Temple and Schur bounds for Mn₄ as a square with coupled diagonals

All 4 sites are Mn³⁺ (s = 2). H = Σ J Sᵢ·Sⱼ over 6 bonds (model values, cm⁻¹):
J = −8 on 1–3, 2–4
J = 5 on 1–2, 3–4
J = 4 on 1–4
J = 3 on 2–3
Bound E(S), the lowest energy of total spin S, and find the ground state's spin.

Bounds are rounded outwards (lower ones down, upper ones up), and the squared elements w and the terms of Schur's sum are rounded up. Errors and differences come from the printed numbers.

With S(…) summing spins, H is H₀ = −8 S₁·S₃ − 8 S₂·S₄ + 4 S(1,3)·S(2,4) plus V = S₁·S₂ − S₂·S₃ + S₃·S₄. If S(1,3) and S(2,4) have spins a and b, H₀ has Kambe's levels ε = −6 a(a+1) − 6 b(b+1) + 2 S(S+1) + 96. Piece by piece,
  S₁·S₂ ≥ −2×(2 + 1) = −6
  −S₂·S₃ ≥ −2×2 = −4
  S₃·S₄ ≥ −2×(2 + 1) = −6
So V ≥ −6 − 4 − 6 = −16.

By Weyl, a sector's nth level is at least its nth ε − 16; ρ is this bound for n = 2. Its first Kambe state has ⟨H⟩ = η ≥ E, where each bond of V adds J × projection factors × the dot product of the groups it joins. V's squared elements w to other states follow from 6j symbols, and only nonzero ones are listed. Temple gives E ≥ η − Σw/(ρ − η) if η < ρ. The Schur complement gives E ≥ L if L < ρ and Σ w/(ε − 16 − L) ≤ η − L.

S = 0, 5 multiplets: (a, b) = (4, 4) at ε = −144, (3, 3) at −48, (2, 2) at 24, (1, 1) at 72, …
  η = −144 + 1×(1/2)×(1/2)×(−20) − 1×(1/2)×(1/2)×(−20) + 1×(1/2)×(1/2)×(−20) = −149, and ρ = −64.
  To (3, 3) at −48: w = (1 + 1 + 1)²×9/7 < 11.572
  Temple: E ≥ −149 − 11.572/85 ≥ −149.137.
  Schur: L = −149.136 works, as 11.572/85.136 ≤ 0.13593 ≤ 0.136.

S = 1, 12 multiplets: (a, b) = (4, 4) at ε = −140, (3, 4) at −92, (4, 3) at −92, (3, 3) at −44, …
  η = −140 + 1×(1/2)×(1/2)×(−19) − 1×(1/2)×(1/2)×(−19) + 1×(1/2)×(1/2)×(−19) = −144.75, and ρ = −108.
  To (3, 4) at −92: w = (1 + 1 − 1)²×5/16 = 0.3125
  To (4, 3) at −92: w = (1 − 1 − 1)²×5/16 = 0.3125
  To (3, 3) at −44: w = (1 + 1 + 1)²×135/112 < 10.85
  Temple: E ≥ −144.75 − 11.475/36.75 ≥ −145.063.
  Schur: L = −144.895 works, as 0.3125/36.895 + 0.3125/36.895 + 10.85/84.895 ≤ 0.0085 + 0.0085 + 0.1279 = 0.1449 ≤ 0.145.

S = 2, 16 multiplets: (a, b) = (4, 4) at ε = −132, (3, 4) at −84, (4, 3) at −84, (2, 4) at −48, …
  η = −132 + 1×(1/2)×(1/2)×(−17) − 1×(1/2)×(1/2)×(−17) + 1×(1/2)×(1/2)×(−17) = −136.25, and ρ = −100.
  To (3, 4) at −84: w = (1 + 1 − 1)²×99/112 < 0.884
  To (4, 3) at −84: w = (1 − 1 − 1)²×99/112 < 0.884
  To (3, 3) at −36: w = (1 + 1 + 1)²×825/784 < 9.471
  Temple: E ≥ −136.25 − 11.239/36.25 ≥ −136.561.
  Schur: L = −136.411 works, as 0.884/36.411 + 0.884/36.411 + 9.471/84.411 ≤ 0.0243 + 0.0243 + 0.1123 = 0.1609 ≤ 0.161.

Diagonalization certifies −149.118194 ≤ E(0) ≤ −149.118193. Errors from that upper end, relative to η − E ≈ −149 + 149.118193 = 0.118193, with Schur and Ritz keeping the lowest Kambe states exactly:
  Weyl: ≥ −160 (9207%)
  Temple: ≥ −149.137 (16%)
  1 state: ≥ −149.136 (15%), ≤ −149 (100%)
  2 states: ≥ −149.118218 (0.021%), ≤ −149.11793 (0.22%)
  3 states: ≥ −149.118194 (<0.01%), ≤ −149.118193 (<0.01%)
Second-order perturbation theory, −149 − 11.572/96 ≈ −149.1205, is too low by 2.0% of η − E.

For other spins Weyl gives E(3) ≥ −136 from (4, 4), E(4) ≥ −120 from (4, 4), E(5) ≥ −100 from (4, 4), and no less for the rest. So S = 0 is lowest, by between −144.895 + 149.118193 = 4.223193 and −144.75 + 149.118194 = 4.368194 cm⁻¹.